Temple's bound with a proved gap for a 12-site piece of the triangular lattice in the Hubbard model

The sites, with one orbital each, lie on a triangular grid:

 1   2   3   4   5
   6       7   8
 9  10  11
  12

The 18 nearest-neighbour bonds are 1–2–3–4–5, 7–8, 9–10–11, 1–6, 2–6, 3–7, 4–7, 4–8, 5–8, 6–9, 6–10, 7–11, 9–12 and 10–12. The Hamiltonian is H = −t Σ hᵢⱼ + U Σ nᵢ↑nᵢ↓, where hᵢⱼ = Σσ (c†ᵢσ cⱼσ + h.c.) hops along a bond. Here t = 1 and U = 3, so energies are in units of t.

With six electrons and total spin 1, this finite lattice model has 23,166 multiplets, with energies E₀ ≤ E₁ ≤ …. We bound E₀ from both sides, using only products of the Hamiltonian with vectors.

Bounds are rounded outwards: lower ones (including Temple's ρ) down, and upper ones (the mean energies) up. Differences and percentages come from the printed numbers.

Temple's inequality says that a state with mean energy m and variance σ² gives E₀ ≥ m − σ²/(ρ − m), provided that m < ρ ≤ E₁. It follows from ⟨(H − E₀)(H − ρ)⟩ ≥ 0. A Ritz value for E₁ is an upper bound, so it can't serve as ρ. But the repulsion is positive, so no level Eⱼ falls as U grows, and at U = 0 all are known. The one-electron levels are −3.1835, −2.8082, −1.7321, −0.9155, −0.3562, 0.5063, 0.5658, 1, 1.2578, 1.7220, 1.7321 and 2.2114. Listing their occupations from the lowest up, the free triplets begin:

level | occupations | energy
E₀ | 2211 | −14.6310
E₁ | 22101 | −14.0717
E₂ | 2121 | −13.5549
E₃ | 22011 | −13.2551
E₄ | 221001 | −13.2092
E₅ | 1221 | −13.1796
E₆ | 2210001 | −13.1497
E₇ | 21201 | −12.9956
E₈ | 2112 | −12.7383

The free E₁ gives ρ = −14.072, but at U = 3 the best trial state has m = −13.121158, which is above it. So start from E₈ ≥ −12.739 and raise U in steps, with the start and the steps planned from the numerical low spectrum up to the final U. Eⱼ ≥ x means that at most j levels lie below x, so finding i of them in a window under x leaves at most j − i below the window, there and at all larger U. Residuals verify each value to 10⁻⁴ (0.8 s in all, without the planning).

U | known | eigenvalues found below that | conclusion
0.35 | E₈ ≥ −12.739 | −12.7594 | E₇ ≥ −12.760
0.6 | E₇ ≥ −12.760 | −12.7729, −12.8089, −12.8201, −12.8817 | E₃ ≥ −12.882
1.1 | E₃ ≥ −12.882 | −12.8995 | E₂ ≥ −12.900
2.2 | E₂ ≥ −12.900 | −12.9232 | E₁ ≥ −12.924

So ρ = −12.924 is valid at U = 3, whereas such a chain from E₄ or E₇ is estimated to end near −13.26 or −13.16. The trial states are Lanczos vectors grown from the free ground triplet, which has Σ⟨nᵢ↑nᵢ↓⟩ = 0.0207 + 0.0351 + 0.0413 + 0.0900 + 0.0415 + 0.0881 + 0.0947 + 0.0636 + 0.0622 + 0.0886 + 0.0186 + 0.0243 = 0.6687, and so m ≈ −14.6310 + 3×0.6687. The tridiagonal matrix begins with −12.62, −4.28, −0.63, −1.30, −2.02 on its diagonal and 1.98, 2.75, 6.02, 4.74 beside it. Lehmann's bound is Temple's for the vector of the same Krylov space that makes it highest. Widths are shares of the 0.497 that m gains in all.

Lanczos steps | m ≥ E₀ | σ² | ρ − m | Temple | width | Lehmann | width
0 | −12.624 | 3.93 | −0.300 | no bound | – | no bound | –
1 | −13.0719 | 0.366 | 0.1479 | −15.55 | 499% | −15.39 | 466%
2 | −13.103 | 0.0968 | 0.179 | −13.65 | 110% | −13.53 | 86%
3 | −13.114 | 0.0285 | 0.190 | −13.27 | 31% | −13.23 | 23%
4 | −13.117 | 0.0132 | 0.193 | −13.186 | 14% | −13.159 | 8.5%
6 | −13.1197 | 0.00370 | 0.1957 | −13.139 | 3.9% | −13.1278 | 1.6%
8 | −13.120557 | 0.00166 | 0.196557 | −13.1291 | 1.7% | −13.1234 | 0.57%
10 | −13.1209 | 0.000774 | 0.1969 | −13.1249 | 0.80% | −13.1221 | 0.24%
12 | −13.12107 | 0.000369 | 0.19707 | −13.1230 | 0.39% | −13.12158 | 0.10%
15 | −13.121147 | 0.000054 | 0.197147 | −13.12143 | 0.057% | −13.12126 | 0.023%
20 | −13.121158 | 0.0000016 | 0.197158 | −13.121167 | 0.0018% | −13.121163 | 0.0010%

Taking E₀ ≈ −13.121158, after two steps the upper bound is off by 0.018 and Temple's by 0.53. The inequality allows the admixed states to sit at ρ, 0.197 above E₀, while their typical excitation energy σ²/(m − E₀) is 0.0968/0.018 ≈ 5.4. The numerical E₁ ≈ −12.623 in place of ρ would narrow Temple's last bracket by a factor of 2.53. Temple's last bound is −13.121167, and Lehmann's best gives −13.121163 ≤ E₀ ≤ −13.121158. This triplet is nondegenerate, with the next at least 0.197158 higher.